Sturmian bounds for HeH₄⁵⁺ as an uneven chain

Nuclei 1–5, of charges 1, 1, 2, 1, 1, are fixed on the z axis at 0, 1.2, 3, 4.8 and 6. An electron in ℝ³, at distances r₁, …, r₅ from them, has H = −½Δ − 1/r₁ − 1/r₂ − 2/r₃ − 1/r₄ − 1/r₅ in atomic units. We enclose its ground energy E.

Bounds are rounded outwards (lower ones down, upper ones up), and the ratios Mv/v up for E's lower bound and down for its upper one. Gaps and percentages of −E come from the printed bounds.

The point group D∞h makes the sites within {1,5} and {2,4} equivalent. The table gives the distances Rᵢⱼ, the potential of the other charges Zⱼ, and ⟨H⟩ (rounded up) in each nucleus's own 1s orbital. Distances, overlaps and matrices are shown rounded, but used unrounded.
site | to 1 | to 2 | to 3 | to 4 | to 5 | Σ Zⱼ/Rᵢⱼ | 1s energy
1 | 0 | 1.2 | 3 | 4.8 | 6 | 1.88 | −2.20
2 | 1.2 | 0 | 1.8 | 3.6 | 4.8 | 2.43 | −2.67
3 | 3 | 1.8 | 0 | 1.8 | 3 | 1.78 | −3.77
Site 3 gives E ≤ −3.77, and merging all 6 units of charge gives E ≥ −18.

In the inner product of −½Δ + k²/2, k/rᵢ = Σₙ Pᵢₙ/n, where Pᵢₙ projects on the n² Sturmians of shell n about site i (hydrogen orbitals, all with exponent k). So H ≥ −k²/2 exactly when K = Σ ZᵢPᵢₙ/n is at most k (Birman–Schwinger). Past shell N, replacing 1/n by 1/(N+1) raises K and gives a lower bound on E, while replacing it by 0 gives an upper bound. As Σₙ Pᵢₙ = 1, either leaves a finite matrix.

For N = 1, K ≤ 3 + ½Σ ZᵢPᵢ₁, and that sum's nonzero eigenvalues are those of Mᵢⱼ = S(Rᵢⱼ)Zⱼ, with the overlap S(R) = (1+kR)e^(−kR). For a positive v, the top one lies between the least and greatest (Mv)ᵢ/vᵢ (Collatz–Wielandt). At k = 4.1, S(1.2) = 0.043, S(1.8) = 0.0052 and the rest are under 0.0005. Here are M, with its columns summed over equivalent sites, and a v:
M | 1,5 | 2,4 | 3 | v | Mv/v
1 | 1.000 | 0.043 | <0.001 | 1 | 1.044
2 | 0.043 | 1.000 | 0.010 | 1 | 1.054
3 | <0.001 | 0.010 | 2 | 1 | 2.011
So K ≤ 3 + 2.011/2 ≤ 4.1, and E ≥ −8.405.
For the upper bound, K ≥ Σ ZᵢPᵢ₁. At k = 2.05, S(1.2) = 0.296, S(1.8) = 0.117, S(3) = 0.015, S(3.6) = 0.0052, S(4.8) = 0.00058 and the rest are under 0.0005. Here are M, with its columns summed over equivalent sites, and a v:
M | 1,5 | 2,4 | 3 | v | Mv/v
1 | 1.000 | 0.296 | 0.031 | 0 | –
2 | 0.296 | 1.005 | 0.234 | 2 | 2.059
3 | 0.031 | 0.234 | 2 | 9 | 2.052
So K reaches 2.052 ≥ 2.05, and E ≤ −2.10125.

More shells, with k tuned, give these bounds in interval arithmetic. Only functions invariant under D∞h are needed, as the ground state is positive.
N | functions | tail 6/(N+1) | lower | upper | gap/(−E) | time
1 | 3 | 3 | −8.01 | −2.12 | 156% | 20 ms
2 | 8 | 2 | −5.57 | −2.43 | 83% | 20 ms
3 | 16 | 3/2 | −4.61 | −2.86 | 46% | 20 ms
4 | 26 | 6/5 | −4.19 | −3.19 | 26% | 20 ms
6 | 54 | 6/7 | −3.92 | −3.59 | 8.7% | 30 ms
8 | 92 | 2/3 | −3.86 | −3.70 | 4.2% | 30 ms
12 | 198 | 6/13 | −3.814 | −3.763 | 1.3% | 60 ms
16 | 344 | 6/17 | −3.804 | −3.779 | 0.66% | 0.1 s
20 | 530 | 2/7 | −3.800 | −3.785 | 0.40% | 0.3 s
From N = 12 to 20 the gap falls like N^−2.4. The upper bound passes site 3's −3.77 by N = 16. An uncertified Ritz calculation in 224 Gaussians gives −3.794.

A cut only misprices the weight beyond it. Here, uncertified, are the N = 20 trial state's weights ⟨Pᵢₙ⟩ in percent, the Gaussians' ⟨1/rᵢ⟩ = −∂E/∂Zᵢ, and the same derivative of the N = 2 lower bound.
site | n=1 | 2 | 3 | 4 | 5 | 6 | 7 | 8 | n>8 | ⟨1/rᵢ⟩ | at N=2
1 | 0.1 | 0.6 | 3.1 | 10.2 | 20.6 | 22.4 | 12.7 | 7.4 | 22.9 | 0.339 | 1.10
2 | 2.3 | 8.9 | 25.0 | 29.6 | 13.9 | 6.1 | 3.3 | 2.3 | 8.6 | 0.574 | 1.11
3 | 88.2 | 10.0 | 1.2 | 0.3 | 0.2 | <0.1 | 0.1 | <0.1 | <0.1 | 1.96 | 3.30
So ⟨−½Δ⟩ ≈ −3.794 + 2×0.339 + 2×0.574 + 2×1.96 ≈ 2.0. Cutting only some sites from 20 shells to 2 drops the lower bound from −3.800 to −4.698 for {1,5} (24% of −E), −4.292 for {2,4} (13%) and −3.804 for {3} (0.11%).

Taking one nucleus away, with the others fixed, releases its repulsion less the rise in E:
removed | N | new E | repulsion lost | net energy released
1 | 16 | [−3.467, −3.449] | 1.875 | [1.524, 1.557]
2 | 16 | [−3.258, −3.235] | [2.430, 2.431] | [1.865, 1.904]
3 | 16 | [−1.8148, −1.8075] | [3.555, 3.556] | [1.562, 1.586]
Losing nucleus 2 provably releases most among these.